Thermal magnetization of the spin-½ transverse-field Ising antiferromagnet on the Lieb lattice with two types of bond at T = 6

The infinite Lieb lattice has sites A, B and C in each cell (x,y). With a bare letter meaning cell 0, the bonds of type 1 are the translates of A–B and A–B(−1,0); those of type 2 are the translates of A–C and A–C(0,−1). Each site has Pauli matrices X, Y, Z, and H is the sum of XᵢXⱼ over bonds of type 1, (1/2) XᵢXⱼ over bonds of type 2 and −3 Zᵢ over sites. Bound ⟨Z₁⟩, where spin 1 is on A, in any equilibrium state at temperature T = 6 that has all of H's symmetries.

Bounds are rounded outwards (lower ones down, upper ones up), unless marked "about". Gaps come from the printed numbers.

In equilibrium no local operator a can lower the free energy, which gives the energy–entropy balance ⟨a†[H,a]⟩/T ≥ ⟨a†a⟩ ln(⟨a†a⟩/⟨aa†⟩). The right side is convex, and so at least its tangent (1 + t)⟨a†a⟩ − c⟨aa†⟩ whenever c ≥ eᵗ.

Number the nearby sites 2 = B, 3 = B(−1,0), 4 = C, 5 = C(0,−1), 6 = A(1,0). Then [H, X₁] = −6iY₁ and [H, Z₁] = −2iY₁X₂ − 2iY₁X₃ − iY₁X₄ − iY₁X₅, and so on. Symmetry, with complex conjugation, reduces the averages needed below to m₁ = ⟨Z₁⟩, m₂ = ⟨X₁X₂⟩ and m₃ = ⟨X₁X₄⟩. Each inequality is scaled to whole numbers.

For a lower bound:
a = X₁ + iY₁ has ⟨a†a⟩ = 2 − 2m₁, ⟨aa†⟩ = 2 + 2m₁ and ⟨a†[H,a]⟩ = −12 + 12m₁ − 4m₂ − 2m₃, and with t = −1/4, c = 11/14 gives −81 + 213m₁ − 28m₂ − 14m₃ ≥ 0.
As no m exceeds 1 in size, m₁ ≥ 13/71, about 0.183.

For an upper bound:
a = X₁ − iY₁ has ⟨a†a⟩ = 2 + 2m₁, ⟨aa†⟩ = 2 − 2m₁ and ⟨a†[H,a]⟩ = 12 + 12m₁ − 4m₂ − 2m₃, and with t = 3/2, c = 9/2 gives 18 − 36m₁ − 2m₂ − m₃ ≥ 0.
As no m exceeds 1 in size, m₁ ≤ 7/12, about 0.583.

Imposing this for every a on k connected sites, at 12 equally spaced t up to ±1.375, with stationarity and positive density matrices on k + 1 sites, is a semidefinite program. Gaps are relative to the last interval's midpoint, 0.451.
k | shapes of k sites | unknown averages | m₁ ≥ | m₁ ≤ | gap | time
1 | 3 | 9 | 0.267 | 0.554 | 64% | 0.2 s
2 | 2 | 51 | 0.413 | 0.477 | 14% | 0.3 s
3 | 5 | 243 | 0.432 | 0.470 | 8.4% | 7 s

At k = 3, the range is [−1.000, 1.000] without the balance inequalities, [0.431, 0.887] with only the negative t, [0.309, 0.470] with only the positive t, and [0.425, 0.471] with four t up to ±1.125. Leaving out stationarity gives [0.420, 0.475]. At other temperatures, with the t spaced to suit, it is [0.122, 0.126] at T = 24, [0.237, 0.249] at T = 12, [0.667, 0.761] at T = 3 and [0.828, 0.943] at T = 3/2.